Glauber dynamics of a lattice gas on the anisotropic honeycomb lattice

Every site of the anisotropic honeycomb lattice (each site has 2 zigzag bonds and 1 vertical bond) has a particle (●) or none (○). A configuration's weight has a factor 2 per zigzag bond with both ends occupied, 0 per vertical bond with both ends occupied and 1/2 per particle. At rate 1 each site is redrawn given the rest. Bound the generator's least nonzero decay rate Δ, for all large periodic systems whose sides are multiples of 6 cells.

All bounds and ranges are rounded outwards (lower limits down, upper ones up). The percentage width comes from the printed bounds.

Dobrushin's bound. A one-site difference between two coupled copies heals at rate 1. It spreads to a neighbour no faster than its influence, the total variation by which it changes that neighbour's law. So Δ ≥ 1 − Σ influence. Throughout, outside neighbours are treated as independent, even if shared or adjacent, which only adds cases. A site's law, as one neighbour (the partner) changes, with one row for each value of its odds:
other neighbours | odds ●:○ without the partner | P(●) if the partner is ●, ○ | influence
zigzag bond:
zigzag ●, vertical ● | 0:1 | 0, 0 | 0
zigzag ●, vertical ○ | 1:1 | 2/3, 1/2 | 1/6
zigzag ○, vertical ○ | 1:2 | 1/2, 1/3 | 1/6
vertical bond:
zigzag ●● | 2:1 | 0, 2/3 | 2/3
zigzag ●○ | 1:1 | 0, 1/2 | 1/2
zigzag ○○ | 1:2 | 0, 1/3 | 1/3
Here 1 − (2·1/6 + 1·2/3) is 0, so it fails.

Pairs. Minus the generator is a sum H of projectors hₓ = 1 − (conditional average over site x), which commute unless adjacent, so H² ≥ H + Σ{h,h′} over bonds. Also {h,h′} ≥ −c(h + h′), with c the two sites' maximal correlation given the rest. The largest distinct values:
bond | their odds without each other | joint weights | c²
zigzag | 1:1, 1:1 | [[2,1], [1,1]] | 1²/(3·2·3·2) = 1/36
vertical | 2:1, 2:1 | [[0,2], [2,1]] | 4²/(2·3·2·3) = 4/9
So the largest c on each bond equals the largest influence, and this gains nothing on Dobrushin.

The coefficient of h may depend on the other sites, which h leaves alone. An exact check shows {h,h′} + ah + a′h′ ≥ 0 with these a, listed by the site's odds without its partner, for partner ●, ○ (a dash where h vanishes):
zigzag bond: 1:1 → 0.094, 0.282; 1:2 → 0.072, 0.26
vertical bond: 2:1 → –, 0.667; 1:1 → –, 0.501; 1:2 → –, 0.334
Over its bonds, a site's a add up to 2·0.094 + 0.667 = 0.855 amid zigzag ●●, vertical ○; 0.282 + 0.072 + 0.501 = 0.855 amid zigzag ●○, vertical ○; 2·0.26 + 0.334 = 0.854 amid zigzag ○○, vertical ○. The largest possible sum is 0.855, so Δ ≥ 0.145.

Clusters. A semidefinite program shares the products in H² among the bonds and the connected sets of k sites, so that each set's Σb{h,h′} + Σah is ≥ 0 for every boundary. Then Δ ≥ 1 − Σa, summed over the sets that contain a site.
k | shapes | boundary cases | Δ ≥ (each a constant) | Δ ≥ (each a depends on the neighbours) | unknowns in the latter | seconds
2 | 2 | 11 | none | 0.147 | 7 | 0.01
3 | 2 | 40 | 0.120 | 0.253 | 30 | 0.04
4 | 5 | 127 | 0.200 | 0.290 | 77 | 0.2
5 | 8 | 454 | 0.233 | 0.301 | 207 | 3
Without the positive products of non-neighbours, k = 5 gives 0.182.

Upper bound. Δ ≤ ⟨H²⟩/⟨H⟩ for any test function. Take Σεₓuₓ, with u = 1, 0 on ●, ○ and ε changing sign across vertical bonds only. With dₓ = hₓuₓ, the ratio is 1 + 2Σ_bonds Re(ε*ε′)⟨dd′⟩/Σ_sites |ε|²⟨d²⟩. Each average lies between its extremes over all boundary conditions of a surrounding patch:
patch | ⟨d²⟩ | ⟨dd′⟩ zigzag | ⟨dd′⟩ vertical | Δ ≤
6 sites (0.01 s) | 0.099 to 0.189 | −0.0254 to −0.0077 | 0.0555 to 0.077 | 0.625
10 sites (0.01 s) | 0.137 to 0.187 | −0.025 to −0.0112 | 0.0577 to 0.0738 | 0.572
14 sites (0.03 s) | 0.147 to 0.186 | −0.0247 to −0.0153 | 0.0642 to 0.0699 | 0.491
20 sites (0.6 s) | 0.156 to 0.172 | −0.0229 to −0.0171 | 0.066 to 0.0698 | 0.418
Per cell, the last is 1 + (−4·0.0171 − 2·0.066)/(2·0.172). So 0.301 ≤ Δ ≤ 0.418, a width of 28% of the upper bound.